A ground-state bootstrap for the cluster chain in a symmetry-breaking field

Each site n ∈ ℤ has a spin ½, with Pauli matrices Xₙ, Yₙ, Zₙ, and

H = Σₙ [−XₙZₙ₊₁Xₙ₊₂ − Xₙ − 0.75 Zₙ].

Without a trial state, bound ⟨XₙZₙ₊₁⟩ and the energy per site, e, in every translation-invariant ground state.

Bounds are rounded outwards (lower ones down, upper ones up). Widths and percentages come from the printed bounds.

A ground state is stationary and no local operator A can lower its energy, so ⟨[H, A]⟩ = 0 and ⟨A†[H, A]⟩ ≥ 0. Here

[H, Xₙ] = 2i(−0.75Yₙ − Xₙ₋₁YₙXₙ₊₁),
[H, Yₙ] = 2i(0.75Xₙ − Zₙ − Xₙ₋₂Zₙ₋₁Zₙ + Xₙ₋₁XₙXₙ₊₁ − ZₙZₙ₊₁Xₙ₊₂),
[H, Zₙ] = 2i(Yₙ + Xₙ₋₂Zₙ₋₁Yₙ + YₙZₙ₊₁Xₙ₊₂).

A semidefinite program over locally translation-invariant density matrices on four spins gives only ⟨XₙZₙ₊₁⟩ ≥ −0.708. Each line adds one equation, or the real part of one inequality, rescaled and with its strings translated to the origin. It was picked for its gain and brevity, from up to 12 violated ones tried at that step. Its value at the previous optimum and the program's new bound follow.
- A = 2Z₁X₂ + iZ₁Y₂: ⟨24X₁ + 15Z₁ − 16X₁Z₂ + 28X₁Z₂X₃ − 16X₁Z₂X₃Z₄⟩ ≥ 12 (was −4.69), and now ⟨XₙZₙ₊₁⟩ ≥ −0.643.
- A = X₁Y₂Z₃X₄: ⟨4X₁Z₂ − 3X₁X₂Z₃X₄ − 4X₁Y₂Y₃X₄ + 3X₁Y₂Z₃Y₄ + 4X₁Z₂Z₃X₄ + 3Y₁Y₂Z₃X₄⟩ = 0 (was −2.20), and now ⟨XₙZₙ₊₁⟩ ≥ −0.610.
- A = X₁Y₂: ⟨7X₁X₂ − 4X₁Z₂ − 3Y₁Y₂ − 4X₁Z₂Z₃X₄⟩ = 0 (was 1.40), and now ⟨XₙZₙ₊₁⟩ ≥ −0.601.
- A = Z₁Y₂: ⟨4Y₁Y₂ + 3Z₁X₂ − 4Z₁Z₂ − 4X₁Z₃ + 4X₁Z₂Y₃Y₄ − 4Z₁Z₂Z₃X₄⟩ = 0 (was −2.03), and now ⟨XₙZₙ₊₁⟩ ≥ −0.558.

Starting afresh from ⟨XₙZₙ₊₁⟩ ≤ 0.708:
- A = Y₁X₂ + 2iZ₁X₂ − Z₁Y₂: ⟨34X₁ + 29Z₁ − 44X₁Z₂ + 8X₁Y₂Y₃ + 36X₁Z₂X₃ + 8X₁Z₂Z₄ − 16X₁Z₂X₃Z₄⟩ ≥ 28 (was −47.11), and now ⟨XₙZₙ₊₁⟩ ≤ 0.628.
- A = X₁Y₂: ⟨7X₁X₂ − 4X₁Z₂ − 3Y₁Y₂ − 4X₁Z₂Z₃X₄⟩ = 0 (was −3.00), and now ⟨XₙZₙ₊₁⟩ ≤ 0.586.
- A = Y₁X₂: ⟨7X₁X₂ − 3Y₁Y₂ − 4Z₁X₂ − 4X₁Z₂Z₃X₄⟩ = 0 (was 0.70), and now ⟨XₙZₙ₊₁⟩ ≤ 0.566.
- A = X₁Y₂Z₃X₄: ⟨4X₁Z₂ − 3X₁X₂Z₃X₄ − 4X₁Y₂Y₃X₄ + 3X₁Y₂Z₃Y₄ + 4X₁Z₂Z₃X₄ + 3Y₁Y₂Z₃X₄⟩ = 0 (was 1.95), and now ⟨XₙZₙ₊₁⟩ ≤ 0.563.

Starting afresh from e ≤ 1.762:
- A = Y₁Y₂ + Z₁X₂ + iZ₁Y₂: ⟨13X₁ + 10Z₁ − 4X₁X₂ − 11X₁Z₂ + 12X₁Z₂X₃ + 4X₁Z₂Z₄ − 4X₁X₂Z₃X₄ − 4X₁Z₂X₃Z₄⟩ ≥ 7 (was −35.37), and now e ≤ 0.241.
- A = X₁Y₂ + 2iX₁Z₂ − Y₁Z₂: ⟨34X₁ + 29Z₁ − 44Z₁X₂ + 36X₁Z₂X₃ + 8Y₁Y₂X₃ + 8Z₁Z₃X₄ − 16Z₁X₂Z₃X₄⟩ ≥ 28 (was −27.12), and now e ≤ −0.170.
- A = 2X₁ + 2iY₁ + X₂: ⟨16X₁ + 27Z₁ − 14X₁X₂ − 6Y₁Y₂ + 8Z₁X₂ − 32X₁X₃ + 68X₁Z₂X₃ + 8X₁Z₂Z₃X₄⟩ ≥ 24 (was −17.16), and now e ≤ −0.262.

The state may be averaged over complex conjugation and over the Pauli strings that commute with H, which settles many equations. With the remaining ones that fit the window (for single strings A within it), and the inequalities of all A on k adjacent spins, the bounds are as follows. Widths are those of e, relative to the estimate |e| ≈ 1.75452 from the trial state below.

spins | k | equations | ⟨XₙZₙ₊₁⟩ | e | width / |e| | time
3 | 1 | 2 | −0.688 to 0.664 | −1.769 to 0.048 | 104% | 0.07 s
4 | 2 | 8 | 0.031 to 0.559 | −1.762 to −1.121 | 37% | 0.2 s
5 | 3 | 36 | 0.5561 to 0.55717 | −1.75501 to −1.7530 | 0.11% | 2 s
6 | 3 | 152 | 0.55674 to 0.55708 | −1.75501 to −1.75406 | 0.054% | 40 s

A matrix-product state of bond dimension 16 has ⟨XₙZₙ₊₁⟩ = 0.55707 and proves e ≤ −1.75452. On five spins:

conditions | ⟨XₙZₙ₊₁⟩
equations only | −0.482 to 0.559
equations, k = 1 | −0.416 to 0.558
equations, k = 2 | 0.135 to 0.558
equations, k = 3 | 0.5561 to 0.55717
e ≤ −1.75452 only | 0.550 to 0.563
equations, k = 3, e ≤ −1.75452 | 0.55651 to 0.55717

The interval from commutators, of width 0.00107, is 12 times narrower than the one from the trial energy, of width 0.013. On five spins positivity alone gives e ≥ −1.75501, and commutators add nothing to these digits. Without a trial state, the best bounds are 0.55674 ≤ ⟨XₙZₙ₊₁⟩ ≤ 0.55708 and −1.75501 ≤ e ≤ −1.75406. They come from the first table's row for six spins. The programs' certificates are not printed.